Carrying a lower bound's operators from one molecule to another: one N–H σ bond and two lone pairs of the molecule C=C(N)F

The molecule C₂H₄FN (SMILES C=C(N)F, with its heavy atoms numbered from the left). Bond lengths in Å: N–H8 1.01. We keep 6 electrons in 4 localized RHF/6-31G* orbitals, and freeze the other 26. Filled in the mean field: 1 = σ(N–H8), 2 = p(F), 3 = sp(N). Empty: 4 = σ*(N–H8).

Let a_p and b_p remove an up and a down electron from orbital p, and E_pq = a_p†a_q + b_p†b_q. Then H = Σ h_pq E_pq + ½ Σ (pq|rs) (E_pq E_rs − δ_qr E_ps) is defined by these rounded integrals, with h_pq = h_qp and (pq|rs) = (qp|rs) = (rs|pq). Any others are set to zero. That can drop small repulsion integrals, apart from their mean field, which we add to h. With that and the rounding, this H is only a model of the active space. Energies are in millihartree.
h11 = −3029, h22 = −2384, h33 = −2615, h44 = −1944, h12 = 1, h13 = −95, h14 = −342, h23 = −5, h34 = −27
(11|11) = 771, (11|22) = 193, (11|33) = 532, (11|44) = 684, (22|22) = 880, (22|33) = 228, (22|44) = 188, (33|33) = 653, (33|44) = 494, (44|44) = 671
(13|13) = 41, (14|14) = 169, (34|34) = 25
(11|13) = 12, (11|14) = 53, (11|23) = 5, (11|34) = 21, (22|13) = −6, (22|14) = 26, (22|23) = 9, (22|34) = −8, (33|13) = 30, (33|14) = 131, (33|23) = 5, (33|34) = 10, (44|13) = 8, (44|14) = 8, (44|23) = 5, (44|34) = 17
(13|14) = 9, (13|34) = 26, (14|23) = 2, (14|34) = −3

E₀ is the lowest energy of this finite-basis H for 6 electrons with total spin 0. ⟨H⟩ is linear in the moments γ_pq = ⟨E_pq⟩ and Γ(pq|rs) = ⟨E_pq E_rs⟩ − δ_qr γ_ps, the spin-free one- and two-electron reduced density matrices (RDMs). As H is real, we can take the state to be real, with γ_pq = γ_qp and Γ(pq|rs) = Γ(rs|pq) = Γ(qp|sr). Minimizing ⟨H⟩ over all values of the moments that meet a chosen set of necessary conditions is a semidefinite program, and gives a lower bound (the variational 2-RDM method, or bootstrap).

Our operators are the excitations E_pq, the triplet excitations M_pq = √6 b_p†a_q, the singlet pairs S_pq = b_q a_p + b_p a_q, the triplet pairs T_pq = √6 a_q a_p, the hole pairs S† and T†, and c_p = √2 a_p and c†. The square roots only clear fractions. Averaging a state over all directions of its spin leaves γ and Γ unchanged, so we always do so, for trial states too. Then γ and Γ determine the averages of our operators' products. Normal ordering gives
⟨E_pq†E_rs⟩ = δ_pr γ_qs + Γ(qp|rs)
⟨M_pq†M_rs⟩ = 3δ_pr γ_qs − Γ(qp|rs) − 2Γ(qs|rp)
⟨S_pq†S_rs⟩ = Γ(pr|qs) + Γ(ps|qr)
For holes, add 2δ_pq w_rs + 2δ_rs w_pq − δ_ps w_rq − δ_rq w_ps to each Γ(pq|rs), where w = δ − γ.

The N-representability conditions that we impose are:
- Sum rules, two for the number of electrons and one for the total spin: Σ γ_pp = 6, Σ_r Γ(pq|rr) = 5γ_pq and Σ_r Γ(pr|rq) = −γ_pq.
- Box bounds: 0 ≤ γ_pp ≤ 2, 0 ≤ Γ(pp|qq) ≤ 4, and any other γ is within ±1 and Γ within ±2.
- ⟨A†A⟩ ≥ 0 for each single operator A above.
- The square O†O has ⟨O†O⟩ ≥ 0 for every real combination O of the operators in a chosen basis, so that their moment matrix ⟨A†B⟩ is positive semidefinite. It has a block for each type of operator, and the constant 1 counts as type E. Complete blocks give the P (S, T), Q (S†, T†) and G (E, M) conditions. With only two holes, Q alone would already be exact.

This H is small enough to diagonalize, so we do that first. To make a trial state, we take the main kets of the exact lowest state, and optimize and round their amplitudes. This trial state, which we don't normalize, gives an upper bound. In its kets, pq creates the singlet pair a_p†b_q† + a_q†b_p†, and pp creates a_p†b_p†.
ψ = 500|11 22 33⟩ − 44|22 33 44⟩ − 7|11 22 44⟩ − 3|13 22 44⟩ − |14 22 33⟩
Its energy is U ≈ −10037.094, and its correlation energy, counted from its first ket, is 15.1. The orbitals hold 1.98, 2.00, 2.00 and 0.02 electrons. By the gap we mean U minus the lower bound, and by a gain or loss a rise or fall of the lower bound. We also solve with complete blocks beforehand, and use that bound and E₀ to judge our progress and decide when to stop.

We start with these operators in the basis:
Complete blocks: T†
The bound is then −11816.

At each step we look for single operators or small groups that would rule out the current minimizer, and shortlist them, mainly by cheap estimates that use ψ. We try each candidate by solving again, and keep the one that raises the bound most per operator. Those that we show or work through are picked afterwards: the winner, and a sample that favours large gains and violations. Choices are made before rounding, and ties or very near ties are broken arbitrarily. Gains, losses and computed bounds follow from the rounded gaps, so a very small gain or loss shows as zero. Moments, matrix entries, weights and other diagnostics are each rounded from unrounded values, so they can disagree in the last digits, or show as zero when small. Numbers are computed in floating point unless they are called proved. Proved bounds are rounded outwards, and the windows between them come from the printed numbers, as do percentages. By the minimizer we mean the optimal moments, taken near their analytic centre if they aren't unique.

The dual solution is a certificate: it writes ⟨H⟩ as the bound plus nonnegative terms, such as weighted squares. A term's slack is its value in ψ, so the slacks add up to the gap and show where the bound, or ψ, falls short. In a tight certificate, an operator's square can therefore have a large weight only if the operator nearly annihilates ψ. A certificate's split into squares isn't unique, so squares that we quote in different places can come from different splits.

Step 1. The gap is 1779. We try 22 candidates, and show 10.
(a) The minimizer has Γ(13|33) = −2 (0.00 in ψ; coefficient 60 in ⟨H⟩, counting every term with this moment) and Γ(33|34) = 2 (0.00 in ψ; coefficient 20 in ⟨H⟩). For A = M31, B = M33 and C = M34,
⟨A†A⟩ = 3γ11 − 2Γ(11|33) − Γ(13|31) = 0
⟨A†B⟩ = 3γ13 − 3Γ(13|33) = 8.40, ⟨B†B⟩ = 3γ33 − 3Γ(33|33) = 0
⟨A†C⟩ = 3γ14 − Γ(13|34) − 2Γ(14|33) = 6, ⟨B†C⟩ = 3γ34 − 3Γ(33|34) = −6, ⟨C†C⟩ = 3γ44 − 2Γ(33|44) − Γ(34|43) = 0
So O = A − B − 0.9C has ⟨O†O⟩ = −38, against less than 0.1 in ψ.
Adding M31, M33 and M34 would constrain Γ(13|34), Γ(14|33), Γ(13|33) and Γ(33|34), whose box-bound terms have slack 297 + 152 + 51 + 13 = 513. They gain 613.
(b) The minimizer has Γ(13|34) = −2 (0.00 in ψ; coefficient 52 in ⟨H⟩), γ11 = 2, γ14 = 0, γ44 = 0, Γ(13|31) = −2 and Γ(34|43) = 0. For O = E31 + E34,
⟨O†O⟩ = [γ11 + Γ(13|31)] + [γ44 + Γ(34|43)] + 2[γ14 + Γ(13|34)] = 0.00 + 0.00 − 4.00 = −4.00, against less than 0.01 in ψ.
Adding E31 and E34 would constrain Γ(13|34), whose box-bound term has slack 297. They gain 487.
(c) The minimizer has Γ(14|33) = −2 (−0.01 in ψ; coefficient 262 in ⟨H⟩), Γ(11|33) = 4 and Γ(33|44) = 0. For O = S34 + 0.8 S13,
⟨O†O⟩ = [Γ(33|44) + Γ(34|43)] + 0.64[Γ(11|33) + Γ(13|31)] + 1.6[Γ(13|34) + Γ(14|33)] = 0.00 + 1.28 − 6.40 = −5.12, against 1.3 in ψ.
Adding S13 and S34 would constrain Γ(13|34) and Γ(14|33), whose box-bound terms have slack 297 + 152 = 449. They gain 401.
Gains from other candidates: M11, M31 and M34 → 588; M14 and M33 → 487; M14 and M41 → 324; M31 and M33 → 98; M31 and M34 → 487; S11† and S44† → 324; S13† and S34† → 487.
We keep E31 and E34. Since E31 puts an electron into the nearly full sp(N), it nearly annihilates ψ, and its square averages to only 0.0005 there. The new certificate has E31 in the square of E31 + 0.75 E34, with weight 161.

In tables, O combines the new operators, and perhaps some already in the basis, so that its square has a negative average at the minimizer.

Steps 2 to 10, showing only what we keep:
step | gap | add | O | ⟨O†O⟩ | in ψ | gain
2 | 1292 | E14, E41, E44 | E44 − 0.9 E14 − 0.8 E41 | −9.5 | 1.1 | 641
3 | 651 | E13 | E13 + E31 | −4.0 | 0.02 | 192
4 | 459 | E22 | E31 + E34 − 0.7 E22 | −3.6 | 2.0 | 178
5 | 281.3 | E33 | E33 + 0.9 E13 + 0.9 E31 − 0.7 E22 | −7.1 | 0.38 | 145.8
6 | 135.5 | E23 | E14 + E23 | −4.0 | 0.02 | 61.5
7 | 74.0 | E43 | E34 + 0.6 E43 | −1.7 | 0.68 | 49.0
8 | 25.04 | E32 | E31 + E32 | −1.3 | <0.01 | 12.35
9 | 12.69 | S11†, S44† | S11† + 0.2 S44† | −0.094 | 0.050 | 11.36
10 | 1.328 | S33† | S33† + 0.8 S11† + 0.1 S44† | −0.036 | 0.0010 | 0.835

With 14 operators added, the gap is 0.493. We stop here, and accept this gap against the 0.005 that complete blocks would leave. We try removing each operator in turn, and drop T12†, T23† and T24†, which add little. The gap is then 0.493.

The sum-of-squares certificate for the conditions that we chose, rounded to rational numbers and verified in exact arithmetic, proves E₀ ≥ −10037.588. These are some of its main squares:
weight | operator | slack
544 | E14 + 0.09 E41 − 0.08 E44 + 0.05 E13 + … | 0.103
222 | E31 + 0.34 E34 − 0.11 E44 − 0.07 E13 + … | 0.037
202 | S11† + 0.09 S44† + 0.09 S33† | 0.001
169 | E34 + 0.17 E13 + 0.15 E44 + … | 0.216
To see why E14 and E41 go together, note that E14|22 33 44⟩ = E41|11 22 33⟩. These kets have amplitudes −44 and 500 in ψ, so they cancel in E14 + 0.088 E41. Its square averages to 0.00009 in ψ, against 0.015 for E14 alone.
Since E34 puts an electron into the nearly full sp(N), it nearly annihilates ψ, and its square averages to only 0.0005 there.
Note that S11†|22 33 44⟩ = S44†|11 22 33⟩. These kets have amplitudes −44 and 500 in ψ, so they cancel in S11† + 0.088 S44†. Its square averages to 0 in ψ, against 0.031 for S11† alone.

With the trial state, we have proved −10037.588 ≤ E₀ ≤ −10037.094, a window of 0.494, or 3.3% of ψ's correlation energy. Our earlier diagonalization gave E₀ ≈ −10037.099, so the lower bound is off by 0.489 and the upper by 0.005.

The next molecule: The anion CH₅N₂⁻ (SMILES [CH2-]NN, with its heavy atoms numbered from the left). Bond lengths in Å: N3–H7 1.02. We keep 6 electrons in 4 localized RHF/6-31G orbitals, and freeze the other 20. Filled in the mean field: 1 = σ(N3–H7), 2 = sp(C), 3 = sp(N3). Empty: 4 = σ*(N3–H7). We choose molecules whose active orbitals, when localized, have the same pattern of σ and π bonds, if any. We number each one's orbitals to match the last as well as we can, by their integrals and mean-field density, and carry each operator over by those numbers. H now has these integrals:
h11 = −2798, h22 = −1501, h33 = −2421, h44 = −1773, h12 = 18, h13 = −132, h14 = −303, h23 = 7, h24 = 32, h34 = −53
(11|11) = 755, (11|22) = 219, (11|33) = 521, (11|44) = 674, (22|22) = 599, (22|33) = 194, (22|44) = 217, (33|33) = 741, (33|44) = 498, (44|44) = 657
(13|13) = 36, (14|14) = 173, (24|24) = 4, (34|34) = 32
(11|12) = −12, (11|13) = 13, (11|14) = 46, (11|23) = 2, (11|24) = −21, (11|34) = 35, (22|13) = −12, (22|24) = 29, (33|12) = −9, (33|13) = 38, (33|14) = 141, (33|23) = 7, (33|24) = −13, (44|12) = −8, (44|13) = 5, (44|14) = 12, (44|23) = 2, (44|24) = −20, (44|34) = 27
(12|14) = −8, (13|14) = 18, (13|34) = 25, (14|23) = 3, (14|24) = −2, (14|34) = −11

As before, we first diagonalize H, solve with complete blocks, and make a trial state:
ψ = 500|11 22 33⟩ − 47|22 33 44⟩ − 10|11 22 44⟩ − 7|13 22 44⟩ − 2|14 22 33⟩ − |12 33 44⟩
Its energy is U ≈ −7698.175, and its correlation energy, counted from its first ket, is 17.2. The orbitals hold 1.98, 2.00, 2.00 and 0.02 electrons.

With the same 17 operators, the bound is −8035 and the gap is 337. This is what removing some of them would lose, for the last H and for this one:
operator | loss before | loss now
E13 | 20.81 | 84
E22 | 228.7 | 303
E32 | 13.05 | 78
E33 | 136.5 | 229
E34 | 38.1 | 88
E43 | 0.335 | 46
T14† | 53.5 | 102

Steps 1 and 2, showing only what we keep:
step | gap | add | O | ⟨O†O⟩ | in ψ | gain
1 | 337 | E24 | E24 + 0.8 E22 − 0.6 E33 | −3.6 | 0.16 | 152
2 | 184.9 | E12 | E12 + 0.7 E22 − 0.7 E33 | −5.6 | 0.02 | 174.1

Step 3. The gap is 10.75. We try 24 candidates, and show 8.
(a) The minimizer has Γ(24|24) = −2 (0.00 in ψ; coefficient 4 in ⟨H⟩), γ22 = 2.00, γ44 = 0.03, Γ(22|22) = 2.00 and Γ(44|44) = 0.02. For O = S22† + 0.6 S44†,
⟨O†O⟩ = [4 − 4γ22 + 2Γ(22|22)] + 0.36[4 − 4γ44 + 2Γ(44|44)] + 2.4Γ(24|24) = 0.00 + 1.41 − 4.80 = −3.39, against 1.4 in ψ.
Adding S22† would constrain Γ(24|24), whose box-bound term has slack 8.0. It gains 8.00.
(b) The minimizer has Γ(24|42) = −0.03. For O = E24 + 0.6 E42,
⟨O†O⟩ = [γ44 + Γ(24|42)] + 0.36[γ22 + Γ(24|42)] + 1.2Γ(24|24) = 0.00 + 0.71 − 2.40 = −1.69, against 0.71 in ψ.
Adding E42 would constrain Γ(24|24), whose box-bound term has slack 8.0. It gains 8.03.
(c) The minimizer has Γ(22|44) = 0.05. For O = M24 − 0.6 M42,
⟨O†O⟩ = [3γ44 − 2Γ(22|44) − Γ(24|42)] + 0.36[3γ22 − 2Γ(22|44) − Γ(24|42)] + 3.6Γ(24|24) = 0.02 + 2.13 − 7.20 = −5.05, against 2.1 in ψ.
Adding M24 and M42 would constrain Γ(24|24), whose box-bound term has slack 8.0. They gain 7.98.
Gains from other candidates: E11 → 1.07; E21 → 1.37; M11 and M12 → 0.56; M11 and M21 → 0.64; S22 and S44 → 7.15.
We keep E42, which moves an electron from sp(C) to σ*(N3–H7).

If a square averages to −v at the minimizer, forcing it up to zero should raise the bound by about kv²/2, where k is its stiffness. A new operator often gains more than that, since it allows other squares too. One extra solve gives the stiffness of every square: 1/k = gᵀ(∇²Φ)⁻¹g, where g is the gradient of that average with respect to the independent moments, and Φ = −μ Σ log det is the interior-point solver's barrier, summed over the blocks and scalar inequalities, at the central path's point with μ = gap/200. These estimates can be a poor guide, so we leave them out at steps where box bounds account for much of the gap, and out of a step's table, or its set of worked examples, if that has an estimate far above the gap.

Step 4. The gap is 2.716. We try 24 candidates, and show 6.
Terms with most slack, taking at most one from each block: the square of E24 + 0.71 E12 − 0.59 E14 − 0.51 E44 + … with weight 50 has 1.2.
The off-diagonal moments that lower the minimizer's energy most, relative to ψ, are Γ(14|14) = −0.199 (−0.186 in ψ; coefficient 173 in ⟨H⟩), Γ(11|12) = 0.06 (0.00 in ψ; coefficient −24 in ⟨H⟩) and Γ(12|14) = 0.08 (0.00 in ψ; coefficient −16 in ⟨H⟩).
add | lowest eigenvector of the enlarged matrix | eigenvalue −v | eigenvector's square in ψ | k | kv²/2 | gain
E11 | 0.7 E12 − 0.5 E11 + 0.3 E22 + 0.3 E33 + … | −0.093 | 0.014 | 150 | 0.65 | 1.038
E21 | 0.7 E21 − 0.5 E34 − 0.5 E14 − 0.1 E44 + … | −0.12 | 0.001 | 6.6 | 0.048 | 1.382
M21, M22 | 0.7 M21 − 0.7 M22 | −0.16 | <0.001 | 57 | 0.73 | 0.635
M31, M32 | 0.7 M31 − 0.7 M32 | −0.083 | 0.0030 | 200 | 0.69 | 0.577
S24† | 0.7 S11† − 0.7 S24† + 0.07 S44† + … | −0.16 | <0.001 | 9.0 | 0.12 | 0.114
T23† | 0.7 T23† + 0.7 T13† − 0.2 T34† + 0.1 T14† | −0.049 | 0 | 590 | 0.71 | 0.695
We keep E21, which moves an electron from σ(N3–H7) to sp(C). The new certificate has E21 in the square of E24 + 0.3 E21 − 0.21 E44 − 0.025 E14 + …, with weight 220, and its cross terms with E21 supply −3.2 of the coefficient −16 of Γ(12|14) in ⟨H⟩.

Step 5. The gap is 1.334. We try 24 candidates, and show 8.
Terms with most slack: the square of E24 + 0.79 E14 − 0.39 E34 − 0.32 E44 + … with weight 156 has 0.64.
add | eigenvector | −v | in ψ | k | kv²/2 | gain
1 | 0.5 E24 + 0.4 E21 + 0.2 E33 − 0.7 + … | −0.010 | 0.0006 | 8800 | 0.44 | 0.904
E11 | 0.5 E11 − 0.5 E21 − 0.4 E24 − 0.3 E12 + … | −0.047 | 0.0050 | 320 | 0.35 | 0.904
M11, M12, M21 | 0.7 M11 + 0.5 M21 + 0.4 M12 | −0.087 | 0.011 | 64 | 0.24 | 0.181
M21, M22 | 0.7 M21 − 0.7 M22 | −0.039 | <0.0001 | 250 | 0.19 | 0.151
M22, M24 | 0.7 M24 − 0.7 M22 | −0.042 | <0.0001 | 790 | 0.70 | 0.769
M24, M44 | 0.8 M24 + 0.6 M44 | −0.024 | 0.0001 | 1700 | 0.49 | 0.483
S12† | 0.7 S12† − 0.7 S11† − 0.07 S44† + … | −0.052 | 0.0001 | 220 | 0.30 | 0.214
T23† | 0.7 T23† − 0.5 T34† + 0.4 T13† + 0.2 T14† | −0.023 | 0 | 2200 | 0.58 | 0.822
We keep the constant.

With 5 operators added, the gap is 0.430. We stop here, and accept this gap against the 0.027 that complete blocks would leave. We try removing each operator in turn, and drop T13†, T14† and T34†, which add little. The gap is then 0.437.

The sum-of-squares certificate for the conditions that we chose, rounded to rational numbers and verified in exact arithmetic, proves E₀ ≥ −7698.613. These are some of its main squares:
weight | operator | slack
525 | E14 + 0.31 E33 + 0.09 E41 − 0.73 + … | 0.160
309 | E31 − 0.22 E13 − 0.22 E22 + 0.34 + … | 0.094
188 | S11† + 0.22 S33† + 0.1 S44† | 0.001
123 | E34 − 0.37 E22 − 0.13 E33 + 0.99 + … | 0.075
Note that E14|22 33 44⟩ = E41|11 22 33⟩. These kets have amplitudes −47 and 500 in ψ, so they cancel in E14 + 0.094 E41. Its square averages to 0.00046 in ψ, against 0.018 for E14 alone.

With the trial state, we have proved −7698.613 ≤ E₀ ≤ −7698.175, a window of 0.438, or 2.5% of ψ's correlation energy. Our earlier diagonalization gave E₀ ≈ −7698.203, so the lower bound is off by 0.410 and the upper by 0.028.

Here is a summary, with the gap that each H has if we give it the final basis, or complete blocks:
molecule | gap at first | added | dropped | kept | gap then | with the final basis | with complete blocks
1 | 1779 | 14 | 3 | 17 | 0.493 | 0.204 | 0.005
2 | 337 | 5 | 3 | 19 | 0.437 | 0.437 | 0.027